Replacing the long-range repulsion in a 12-dot piece of the triangular lattice by a short-range lower bound

The dots, with one orbital each, lie on a triangular grid:

   1   2       3       4
 5   6   7   8   9  10
  11          12

The 17 nearest-neighbour bonds are 1–2, 5–6–7–8–9–10, 1–5, 1–6, 2–6, 2–7, 3–8, 3–9, 4–10, 5–11, 6–11, 8–12 and 9–12. The Hamiltonian is H = −t Σ hᵢⱼ + U Σ nᵢ↑nᵢ↓ + Σ Vᵢⱼnᵢnⱼ, where hᵢⱼ = Σσ (c†ᵢσ cⱼσ + h.c.) hops along a bond. Here t = 1 and U = 6, so energies are in units of t. The last sum has each pair of dots once. At r spacings apart, Vᵢⱼ is 3/r rounded to 0.01.

E₀ is the lowest energy of this finite extended Hubbard model with four electrons. How much of the repulsion can a short-range model keep, while staying below it as an operator?

Bounds are rounded outwards (lower ones down, upper ones up), and the uniform repulsion W is rounded down. Errors come from the printed numbers.

Up to one-body terms the repulsion is ½Σᵢⱼ Vᵢⱼnᵢnⱼ, with Vᵢᵢ = U. Some of its rows are:
dot 1: 6.00, 3.00, 1.00, 0.60, 3.00, 3.00, 1.73, 1.13, 0.83, 0.65, 1.73, 0.87
dot 2: 3.00, 6.00, 1.50, 0.75, 1.73, 3.00, 3.00, 1.73, 1.13, 0.83, 1.50, 1.13
dot 3: 1.00, 1.50, 6.00, 1.50, 0.83, 1.13, 1.73, 3.00, 3.00, 1.73, 0.87, 1.73
dot 4: 0.60, 0.75, 1.50, 6.00, 0.54, 0.65, 0.83, 1.13, 1.73, 3.00, 0.57, 1.13
dot 5: 3.00, 1.73, 0.83, 0.54, 6.00, 3.00, 1.50, 1.00, 0.75, 0.60, 3.00, 0.83
dot 6: 3.00, 3.00, 1.13, 0.65, 3.00, 6.00, 3.00, 1.50, 1.00, 0.75, 3.00, 1.13

Put xᵢ = nᵢ − ρᵢ, with ρ = (0.39, 0.29, 0.19, 0.49, 0.42, 0.46, 0.15, 0.3, 0.37, 0.4, 0.3, 0.24) rounded from the density of H's numerical ground state, so that Σxᵢ = 0; all eigenvalues below are on such neutral vectors. If V − W is positive semidefinite on them, dropping ½x·(V − W)x can only lower the energy. This is Onsager's argument, and it leaves the repulsion W and a one-body potential. The simpler model's ground state, tried in the full H, also gives an upper bound. A uniform on-site W can be as large as V's least eigenvalue, 1.915, whose charge pattern is (0.27, −0.23, 0.09, 0.04, −0.06, −0.39, 0.55, −0.53, 0.25, −0.18, 0.13, 0.07). With W = 1.91, the dropped term's mean in H's numerical ground state is spread over V's eigenvectors as follows.

eigenvalue v | ⟨x²⟩ along it | ½(v − 1.91)⟨x²⟩
1.915 | 0.2839 | 0.001
2.112 | 0.3383 | 0.034
2.274 | 0.3498 | 0.064
2.418 | 0.3724 | 0.095
2.889 | 0.2855 | 0.140
3.306 | 0.3656 | 0.255
4.218 | 0.2148 | 0.248
4.417 | 0.2348 | 0.294
5.443 | 0.2001 | 0.353
7.075 | 0.1195 | 0.309
11.967 | 0.0190 | 0.096

A small semidefinite program then chooses, for each of three ranges, a W that is positive semidefinite on neutral vectors and makes that mean nearly least, and V − W ⪰ 0 is checked exactly after rounding. The longest-ranged W is not shown. The table has each entry where some W isn't 0.

dot or pair | V | W on-site | W up to one bond
1 | 6.00 | 1.58 | 4.01
2 | 6.00 | 2.58 | 3.67
3 | 6.00 | 1.59 | 3.85
4 | 6.00 | 3.38 | 4.49
5 | 6.00 | 2.47 | 4.21
6 | 6.00 | 2.27 | 4.01
7 | 6.00 | 1.14 | 3.44
8 | 6.00 | 2.08 | 3.58
9 | 6.00 | 1.88 | 3.61
10 | 6.00 | 1.77 | 3.91
11 | 6.00 | 2.49 | 4.24
12 | 6.00 | 2.57 | 3.73
1–2 | 3.00 | 0 | 1.12
1–5 | 3.00 | 0 | 1.18
1–6 | 3.00 | 0 | 1.12
2–6 | 3.00 | 0 | 1.04
2–7 | 3.00 | 0 | 1.02
3–8 | 3.00 | 0 | 1.00
3–9 | 3.00 | 0 | 0.93
4–10 | 3.00 | 0 | 1.35
5–6 | 3.00 | 0 | 1.23
5–11 | 3.00 | 0 | 1.39
6–7 | 3.00 | 0 | 1.07
6–11 | 3.00 | 0 | 1.27
7–8 | 3.00 | 0 | 0.82
8–9 | 3.00 | 0 | 1.05
8–12 | 3.00 | 0 | 0.96
9–10 | 3.00 | 0 | 0.87
9–12 | 3.00 | 0 | 0.95

Each interacting model's energy is certified by Cholesky factorization in every spin sector, in about 1.9 s. The best determinant found, which breaks spin symmetry with |n↑ − n↓| up to 0.57, gives −1.704, which is 0.359 above the last row's upper bound. Errors are measured from that bound, as shares of this correlation energy.

W | largest eigenvalue of V − W | dropped term's mean in H's state | Σ⟨nᵢ↑nᵢ↓⟩ in the simpler model | E₀ ≥ | E₀ ≤ | lower bound's error
none (Hartree) | 11.97 | 4.546 | 0.39 | −7.607 | −0.638 | 1544%
uniform on-site | 10.06 | 1.889 | 0.23 | −4.324 | −1.473 | 630%
on-site | 9.81 | 1.491 | 0.22 | −3.937 | −1.446 | 522%
up to one bond | 5.06 | 0.357 | 0.13 | −2.437 | −2.042 | 104%
up to two bonds | 2.90 | 0.143 | 0.13 | −2.211 | −2.058 | 41%
all of V | 0.00 | 0.000 | 0.12 | −2.064 | −2.063 | –

Cutting V off in the fluctuations x, while keeping the one-body potential, isn't safe. Taking U alone or U and the bonds' Vᵢⱼ as W leaves least eigenvalues of −4.09 and −4.52 in V − W, and gives energies of about 1.579 and −1.796, both above E₀.